Bounds from closed walks for the attractive Hubbard model on a chain with four-rings, hexagons and six sites per cell at n = 1

Spin-½ electrons move on an infinite one-dimensional lattice with sites A, B, C, D, E and F in each cell. Each cell's bonds, with the far end's cell offset in brackets, are of four types:
  α: A–F, D–E(1), with t = 1
  β: B–D, C–F, with t = 1
  γ: B–F(1), C–D(1), with t = 1
  δ: B–F, C–D, with t = 1.5
Coordination numbers are 1 for A and E, 3 for B and C, and 4 for D and F.

  H = −Σ_bonds t T_ij + Σ_sites U d_i,

with T_ij = Σ_σ (c†_iσ c_jσ + h.c.), n_i = n_i↑ + n_i↓ and d_i = n_i↑ n_i↓. Here U = −2. There is n = 1 electron per site, and e is the ground-state energy per site. What do closed walks prove about e and ⟨d⟩?

Bounds are rounded outwards (lower ones down, upper ones up). Gaps come from the printed bounds, as does the percentage after “at least”, which is rounded down.

The Langer–Mattis bound. The lattice is bipartite, with A, B, C and E on one side and D and F on the other, so averaging over particle–hole conjugation makes every ⟨n_iσ⟩ = ½. Then b_iσ = (2n_i,−σ − 1)c_iσ has {b, b†} = 1 and ⟨{c, b†}⟩ = 0, so c and b obey Pauli's principle as two orbitals would. Since d = (c†b + b†c)/4 + n_σ/2, H is quadratic in them apart from U/4 per site, and a level ε of the hopping matrix gives the block [[ε, −0.25], [−0.25, 0]] for each spin. Filling the negative levels gives
  e ≥ −0.5 − avg √(ε² + 0.25),
where avg is the mean over that matrix's spectrum. The Fermi sea in a staggered potential ±Δ, averaged over its sign, has ⟨d_i⟩ = ¼ + m_i², m_i being its staggered shift of ⟨n_i↑⟩. With |U|m² ≥ 2Δm − Δ²/|U|,
  e ≤ −0.5 + Δ²/2 − avg √(ε² + Δ²).

At wave number k the levels solve ε⁶ − (10.5 + 6 cos k)ε⁴ + (21.0625 + 19.5 cos k + 2.5 cos 2k)ε² = 0. Let w count the walks of j steps to each site, weighted by the product of their t. Then Σw², averaged over the start, is M_2j = avg ε^2j.
  From A (and likewise E), by j:
    1: 1 on F. Σw² = 1.
    2: 1.5 on B; 1 on B(−1), A, C. Σw² = 5.25.
    3: 5.25 on F; 3 on D; 1.5 on F(−1), F(1); 1 on D(−1), D(1). Σw² = 43.0625.
    4: 12.375 on B; 10.75 on C; 8.5 on B(−1); 6 on C(−1); 5.25 on A; 3.25 on B(1); 3 on C(1), E(1); 1.5 on B(−2), A(−1), A(1); 1 on C(−2), E, E(2). Σw² ≈ 442.83.
    5: 43.0625 on F; 37.5 on D; 21.75 on F(−1), F(1); 19.5 on D(−1), D(1); 3.25 on F(−2), F(2); 3 on D(−2), D(2). Σw² ≈ 5006.4.
  From B (and likewise C), by j:
    1: 1.5 on F; 1 on D, F(1). Σw² = 4.25.
    2: 4.25 on B; 3 on C; 1.5 on B(−1), A, B(1); 1 on C(−1), A(1), C(1), E(1). Σw² = 37.8125.
    3: 12.375 on F; 10.75 on D; 8.5 on F(1); 6 on D(1); 3.25 on F(−1); 3 on D(−1); 1.5 on F(2); 1 on D(2). Σw² ≈ 399.77.
    4: 37.8125 on B; 34.5 on C; 20.25 on B(−1), B(1); 18.5 on C(−1), C(1); 12.375 on A; 10.75 on E(1); 8.5 on A(1); 6 on E(2); 3.25 on B(−2), A(−1), B(2); 3 on C(−2), E, C(2); 1.5 on A(2); 1 on E(3). Σw² ≈ 4563.6.
  From D (and likewise F), by j:
    1: 1.5 on C; 1 on C(−1), B, E(1). Σw² = 5.25.
    2: 5.25 on D; 3 on F; 1.5 on D(−1), D(1); 1 on F(−1), F(1). Σw² = 43.0625.
    3: 12.375 on C; 10.75 on B; 8.5 on C(−1); 6 on B(−1); 5.25 on E(1); 3.25 on C(1); 3 on A, B(1); 1.5 on C(−2), E, E(2); 1 on B(−2), A(−1), A(1). Σw² ≈ 442.83.
    4: 43.0625 on D; 37.5 on F; 21.75 on D(−1), D(1); 19.5 on F(−1), F(1); 3.25 on D(−2), D(2); 3 on F(−2), F(2). Σw² ≈ 5006.4.
Carried on to j = 6, this gives M_2 = (2 × 1 + 2 × 4.25 + 2 × 5.25)/6 = 3.5, M_4 = (2 × 5.25 + 2 × 37.8125 + 2 × 43.0625)/6 = 689/24, M_6 = 295.21875, M_8 ≈ 3337.6, M_10 ≈ 39398 and M_12 ≈ 476140. Numbers marked ≈ are rounded from exact fractions, which the later steps use.

In x = ε², the square root has negative even derivatives and positive odd ones. So Gauss's quadrature overestimates its mean, and Radau's, with an extra node at x = 0, underestimates it.
  One Gauss node, at M_2: e ≥ −0.5 − √(3.5 + 0.25) ≥ −2.4365.
  One Radau node, at M_4/M_2 = 689/84 with weight M_2²/M_4 = 294/689, and Δ = 0.7: −0.5 + 0.245 − (395/689) × 0.7 − (294/689)√(689/84 + 0.49) gives e ≤ −1.9143.
More nodes are zeros of the orthogonal polynomials P_(j+1) = εP_j − a_j P_(j−1), with a_j = 3.5, 395/84, 6022/1659, ≈3.5018, ≈2.1490, ≈5.3630. An equation with ≈ has rounded coefficients, and the nodes solve the exact one. Each sum is of weight × square root, and its bound is certified from unrounded values.
  Gauss, to M_6: 948x² − 11217x + 12044 = 0 at 1.19427 and 10.63801; 0.75585 × 1.20178 + 0.24415 × 3.29970 ≈ 1.71399, so e ≥ −2.2140.
  Radau, to M_8, Δ = 0.55: x² − 15.334x + 41.428 ≈ 0 at 3.50101 and 11.83306; 0.39748 × 0.55000 + 0.43562 × 1.95026 + 0.16690 × 3.48361 ≈ 1.64960, so e ≤ −1.9983.
  Gauss, to M_10: x³ − 17.483x² + 66.855x − 27.302 ≈ 0 at 0.46294, 4.84330 and 12.17685; 0.54791 × 0.84436 + 0.30799 × 2.25683 + 0.14410 × 3.52517 ≈ 1.66569, so e ≥ −2.1657.
  Radau, to M_12, Δ = 0.52: x³ − 22.846x² + 149.09x − 249.48 ≈ 0 at 2.57456, 7.72087 and 12.55070; 0.35398 × 0.52000 + 0.39654 × 1.68670 + 0.13500 × 2.82688 + 0.11448 × 3.58066 ≈ 1.64446, so e ≤ −2.0092.
Walks of 16 steps give −2.1456 ≤ e ≤ −2.0113, and of 24 steps give −2.1378 ≤ e ≤ −2.0119, and of 32 steps give −2.1371 ≤ e ≤ −2.0120, in <0.1 s. By Radau's rule the lower formula is at most −2.1370.

Anderson's bound instead spreads one cell of H − μN over equivalent terms of an operator h on the sites B0 A1 B1 C1 D1 F1, numbered from 1, and takes its lowest level over all particle numbers. Sites are named by position, so B1 is site B of cell 1. The best weights, at μ = −1, round to
  h = −2 T_26 − 0.43 T_35 − 1.57 T_46 − 2 T_16 − 2.71 T_36 − 0.29 T_45 − 4 d_2 − 1.55 d_1 − 2 d_3 − 0.45 d_4 + 0.44 d_5 − 4.44 d_6 + 2 n_2 + 0.78 n_1 + n_3 + 0.22 n_4 − 0.22 n_5 + 2.22 n_6.
With 0, 1, 2, … electrons the lowest levels are about 0.00, −2.70, −6.66, −7.00, −7.111, −7.00, −7.112, −7.00, −7.113, −7.00, −6.67, −2.70, 0.00. The proved minimum gives e ≥ [−7.1126 − 1 × 6]/6 ≥ −2.1855. A separate certificate, not shown, has less rounded coefficients, and its own minimum over all particle numbers gives −2.1853.
Below, U varies, and the best bounds' gap is relative to U/2 minus the upper bound.
U | Langer–Mattis | cluster | upper bound | gap
−0.5 | −1.5971 | −1.6755 | −1.5669 | 2.3%
−1 | −1.7714 | −1.8397 | −1.7104 | 5.0%
−2 | −2.1371 | −2.1853 | −2.0120 | 12%
−4 | −2.9245 | −2.9329 | −2.7067 | 31%
−8 | −4.6527 | −4.6067 | −4.4093 | 48%
The cluster is better at U = −8. At large |U| the two formulas tend to U/2 − 7/|U| and U/2 − 3.5/|U|.

At U = −2, a matrix-product state of bond dimension 100 improves the upper bound to −2.0598, so at least 38% of the gap between the two 32-step bounds lies on the upper side. Thus −2.1371 ≤ e ≤ −2.0598. The lower bound comes from walks of 32 steps, by a separate certificate that is not shown. Since e is concave in U with slope ⟨d⟩, the chord to U = 0 gives ⟨d⟩ ≥ (−1.4377 + 2.0598)/2 ≥ 0.311, and that to U = −8 gives ⟨d⟩ ≤ (−2.0598 + 4.6067)/6 ≤ 0.425. The bound −1.4377 at U = 0 is from the same Gauss rule. Uncertified, the lower formula's slope is 0.376, and the best trial state has 0.342.